9 repelling beads joined by 12 springs

Classical beads a to i move in a plane. Each of the springs ab, af, ah, ai, bc, bg, cd, de, ef, ei, fg, fh has the energy r²/2, and each of the 36 pairs of beads adds 1/r, r being their distance. Springs can cross. Enclose the lowest energy E₀.

Bounds are rounded outwards (lower ones down, upper ones up), the best c down, and energies in other dimensions up. Unless stated otherwise, gaps come from the printed bounds.

For any w > 0, 1/r ≥ m(w) − wr²/2 with m = (3/2)w^(1/3), and equality at w = 1/r³. Giving each pair a weight w leaves Σ m(w) plus a quadratic form in the positions, with the matrix Ω = L − L(w), where L is the springs' graph Laplacian and L(w) that of the weights. So Ω ⪰ 0 proves E₀ ≥ Σ m(w).

Equal weights. The degrees are 4, 3, 2, 2, 3, 4, 2, 2, 2, and det(λ − L) = λ(λ⁴ − 11λ³ + 41λ² − 59λ + 27)(λ⁴ − 13λ³ + 57λ² − 99λ + 57). Its lowest nonzero root, 0.8732, must cover the eigenvalue 9w of L(w), so w = 0.09702 (rounded down) and E₀ ≥ 24.81.

Paths. There are 12, 16, 8 pairs at graph distances D = 1, 2, 3. Try w = c/D³. By Cauchy–Schwarz a pair's r² is at most D times the sum of r² along a shortest path, so it loads each spring there by c/D², shared equally among such paths. The loads, divided by c, are
ab ef: 1 + 4/4 + 3/9 = 2.3333
bc de: 1 + 3/4 + (13/4)/9 = 2.1111
ai fg: 1 + 3/4 + (7/4)/9 = 1.9444
cd: 1 + 2/4 + (23/12)/9 = 1.713
bg ei: 1 + 2/4 + (17/12)/9 = 1.6574
af: 1 + 2/4 + (5/4)/9 = 1.6389
ah fh: 1 + 2/4 + 1/9 = 1.6111
Loads up to 1 keep Ω ⪰ 0, so c ≈ 0.4286. The unrounded c gives m ≈ 1.1309, 0.5655, 0.3770 and E₀ ≥ 25.63. Testing Ω directly allows c = 0.5781, for 28.32.

Free weights. E is convex in the Gram matrix of the beads, so its minimum in 8 dimensions is easy to find, and its unrounded distances give the best w, here rounded down.
pairs | D | r | w | m | r in 2D
ab ef | 1 | 1.510 | 0.29 | 0.9929 | 1.78
af | 1 | 1.050 | 0.864 | 1.4287 | 0.85
ah fh | 1 | 1.179 | 0.61 | 1.2721 | 1.15
ai fg | 1 | 1.310 | 0.444 | 1.1443 | 1.23
bc de | 1 | 1.362 | 0.396 | 1.1015 | 1.34
bg ei | 1 | 1.202 | 0.576 | 1.2481 | 1.14
cd | 1 | 1.227 | 0.54 | 1.2215 | 1.16
ac df | 2 | 2.497 | 0.0642 | 0.6006 | 2.77
ae bf | 2 | 1.685 | 0.209 | 0.8902 | 1.33
ag fi | 2 | 1.773 | 0.179 | 0.8454 | 2.05
bd ce | 2 | 2.091 | 0.109 | 0.7165 | 1.93
bh eh | 2 | 2.395 | 0.0727 | 0.6260 | 2.48
bi eg | 2 | 2.373 | 0.0748 | 0.6320 | 2.56
cg di | 2 | 2.273 | 0.0851 | 0.6598 | 2.39
gh hi | 2 | 2.031 | 0.119 | 0.7378 | 2.17
ad cf | 3 | 2.575 | 0.0585 | 0.5823 | 2.58
be | 3 | 2.056 | 0.115 | 0.7294 | 1.66
ch dh | 3 | 3.514 | 0.023 | 0.4266 | 3.69
ci dg | 3 | 2.747 | 0.0482 | 0.5459 | 3.06
gi | 3 | 2.820 | 0.0445 | 0.5316 | 3.17
Ω has the diagonal 1.281, 1.158, 0.676, 0.676, 1.158, 1.281, 0.429, 0.351, 0.429, and exact elimination finds only the positive pivots 1.28, 0.764, 0.250, 0.135, 0.224, 0.02, 0.002, 0.002. So E₀ ≥ 29.95. Weights of 14 digits (<0.01 s) give 29.96, and with the best of 150 descents in 2D,
29.96 ≤ E₀ ≤ 30.39.

Relative to the upper bound, the gap is 18% with equal weights, 16% with paths, 6.8% with the best c and 1.4% with free weights. The relaxed optimum spans 3 dimensions (numerically), with Σx² = 10.4, 5.92, 1.48 along its principal axes. The trial has Σx² = 11.8, 7.42. Of the gap, from unrounded values, 12.0% is the quadratic form Ω, and the tangents lose 88.0%, led by the rows of ae (22.4%), af (14.7%) and ab (13.8%). The best energies found in 1D (38.09) and in 3D (29.97) obey the same bound.